Temple's bound with a proved gap for a C₇H₇ radical with one square in the Hubbard model

The molecule is C₇H₇, with the SMILES [CH2]C1=C(C=C)C=C1. Its seven carbons, numbered in that order, have one π orbital each, and the seven bonds are 1–2–3–4–5, 6–7, 2–7 and 3–6. The Hamiltonian is H = −t Σ hᵢⱼ + U Σ nᵢ↑nᵢ↓, where hᵢⱼ = Σσ (c†ᵢσ cⱼσ + h.c.) hops along a bond. Here t = 1 and U = 1, so energies are in units of t.

With seven π electrons and total spin 1/2, this finite lattice model has 784 multiplets, with energies E₀ ≤ E₁ ≤ …. We bound E₀ from both sides, using only products of the Hamiltonian with vectors.

Bounds are rounded outwards: lower ones (including Temple's ρ) down, and upper ones (the mean energies) up. Differences and percentages come from the printed numbers.

Temple's inequality says that a state with mean energy m and variance σ² gives E₀ ≥ m − σ²/(ρ − m), provided that m < ρ ≤ E₁. It follows from ⟨(H − E₀)(H − ρ)⟩ ≥ 0. A Ritz value for E₁ is an upper bound, so it can't serve as ρ. But the repulsion is positive, so no level Eⱼ falls as U grows, and at U = 0 all are known. The Hückel levels are ±2.2764, ±1.1859, ±0.6416 and 0. Listing their occupations from the lowest up, the free doublets begin:

level | occupations | energy
E₀ | 2221 | −8.2078
E₁–E₂ | 22201, 2212 | −7.5662
E₃–E₄ | 222001, 2122 | −7.0219
E₅–E₆ | 22111 | −6.9246
E₇–E₁₀ | 221101, 21211 | −6.3803
E₁₁–E₁₂ | 22102, 22021 | −6.2830
E₁₃–E₁₄ | 2220001, 1222 | −5.9314
E₁₅–E₁₆ | 212101 | −5.8360
E₁₇–E₂₂ | 221011, 21202, 220201, … | −5.7387
E₂₃ | 22012 | −5.6414
E₂₄–E₂₇ | 2211001, 12211 | −5.2898

The free E₁ gives ρ = −7.567, but at U = 1 the best trial state has m = −6.689207, which is above it. So start from E₂₄ ≥ −5.290 and raise U in steps, with the start and the steps planned from the numerical low spectrum up to the final U. Eⱼ ≥ x means that at most j levels lie below x, so finding i of them in a window under x leaves at most j − i below the window, there and at all larger U. Residuals verify each value to 10⁻⁴ (0.02 s in all, without the planning).

U | known | eigenvalues found below that | conclusion
0.15 | E₂₄ ≥ −5.290 | −5.3954, −5.3960, −5.4261, −5.4428, −5.4570, −5.4814, −5.5253, −5.5472, −5.5851, −5.6479, −5.6936 | E₁₃ ≥ −5.694
0.3 | E₁₃ ≥ −5.694 | −5.7398, −5.7692, −5.8164, −5.8534, −5.8732, −5.9133 | E₇ ≥ −5.914
0.5 | E₇ ≥ −5.914 | −5.9771, −6.0959 | E₅ ≥ −6.096
0.6 | E₅ ≥ −6.096 | −6.1036, −6.1197 | E₃ ≥ −6.120
0.8 | E₃ ≥ −6.120 | −6.1475, −6.2446 | E₁ ≥ −6.245

So ρ = −6.245 is valid at U = 1, whereas such a chain from E₇ or E₁₃ is estimated to end near −6.72 or −6.56. The trial states are Lanczos vectors grown from the free ground doublet, which has Σ⟨nᵢ↑nᵢ↓⟩ = 4×0.2500 + 3×0.2222 = 1.6666, and so m ≈ −8.2078 + 1×1.6666. The tridiagonal matrix begins with −6.54, −1.72, −0.19, 1.23, 2.98 on its diagonal and 0.78, 2.06, 3.03, 3.31 beside it. Lehmann's bound is Temple's for the vector of the same Krylov space that makes it highest. Widths are shares of the 0.148 that m gains in all.

Lanczos steps | m ≥ E₀ | σ² | ρ − m | Temple | width | Lehmann | width
0 | −6.541 | 0.611 | 0.296 | −8.61 | 1398% | −8.61 | 1398%
1 | −6.664 | 0.104 | 0.419 | −6.92 | 173% | −6.88 | 146%
2 | −6.6829 | 0.0294 | 0.4379 | −6.751 | 46% | −6.733 | 34%
3 | −6.687 | 0.00810 | 0.442 | −6.706 | 13% | −6.701 | 9.5%
4 | −6.6886 | 0.00197 | 0.4436 | −6.6931 | 3.0% | −6.6919 | 2.2%
6 | −6.68908 | 0.000405 | 0.44408 | −6.69000 | 0.62% | −6.68957 | 0.33%
8 | −6.689191 | 0.000062 | 0.444191 | −6.68934 | 0.10% | −6.689272 | 0.055%
10 | −6.689207 | 0.0000085 | 0.444207 | −6.689227 | 0.014% | −6.689219 | 0.0081%

Taking E₀ ≈ −6.689207, after one step the upper bound is off by 0.025 and Temple's by 0.23. The inequality allows the admixed states to sit at ρ, 0.444 above E₀, while their typical excitation energy σ²/(m − E₀) is 0.104/0.025 ≈ 4.2. The numerical E₁ ≈ −5.949 in place of ρ would narrow Temple's last bracket by a factor of 1.67. Temple's last bound is −6.689227, and Lehmann's best gives −6.689219 ≤ E₀ ≤ −6.689207. This doublet is nondegenerate, with the next at least 0.444207 higher.